Exact dimer ground states of the spin-(2, 2, 1) diamond chain

Each cell n ∈ ℤ has spins aₙ, bₙ and cₙ of lengths 2, 2 and 1 (ħ = 1), in that order. With Tₙ = aₙ + bₙ,

H = D + λV, D = Σₙ 0.5 Tₙ², V = Σₙ [cₙ·Tₙ₊₁ + cₙ·Tₙ].

Singlets on these dimers have energy 0. Bracket the range −λ₋ ≤ λ ≤ λ₊ in which no state is lower.

If C is a spin, or a sum of spins, outside a dimer of total spin T, and has length at most ℓ, then −r T²/2 ≤ C·T ≤ ℓ T²/2, with r = 1 for ℓ = ½ and ℓ + 1 otherwise, the triplet being the worst case. H ≥ 0 as long as each dimer's term in D pays for its terms in λV.

For λ > 0, the terms of V, grouped by dimer, obey (cₙ₋₁ + cₙ)·Tₙ ≥ −3 Tₙ²/2, so λ₊ ≥ 1/3.

Any state with ⟨λV⟩ < 0 wins once |λ| > ⟨D⟩/|⟨V⟩|. Trial states that gained little or nothing are left out. As a product state that repeats every two cells, couple a₁ with b₁ to a singlet, so that ⟨a₁·b₁⟩ = −6; couple a₂ + c₂ (spin 3) with b₂ to total spin 1, pointing down, so that ⟨a₂·b₂⟩ = −16/3, ⟨b₂·c₂⟩ = −8/3, ⟨aᶻ₂⟩ = −4/3, ⟨cᶻ₂⟩ = −2/3 and ⟨bᶻ₂⟩ = 1; point c₁ up. Per cell this has ⟨D⟩ = 1/3 and ⟨V⟩ = −1/2, so λ₊ ≤ 2/3. The best state of a finite run, with singlets and unpolarized lone spins elsewhere, gives λ₊ ≤ 1/2 on a₁b₁c₁ (total spin 0) and 1/3 on c₁…c₂ (1). So λ₊ = 1/3 exactly. The upper bound comes from the finite run c₁…c₂, by a separate certificate that is not printed.

For λ < 0, the terms of −V, grouped by dimer, obey −(cₙ₋₁ + cₙ)·Tₙ ≥ −2 Tₙ²/2, so λ₋ ≥ 1/2.

As a product state that repeats every cell, point a₁, b₁, c₁ up. Per cell this has ⟨D⟩ = 10 and ⟨V⟩ = 8, so λ₋ ≤ 5/4. Finite runs give λ₋ ≤ 1 on a₁b₁c₁ (total spin 2) and 1/2 on c₁…c₂ (3). So λ₋ = 1/2 exactly. The upper bound comes from the finite run c₁…c₂, by a separate certificate that is not printed.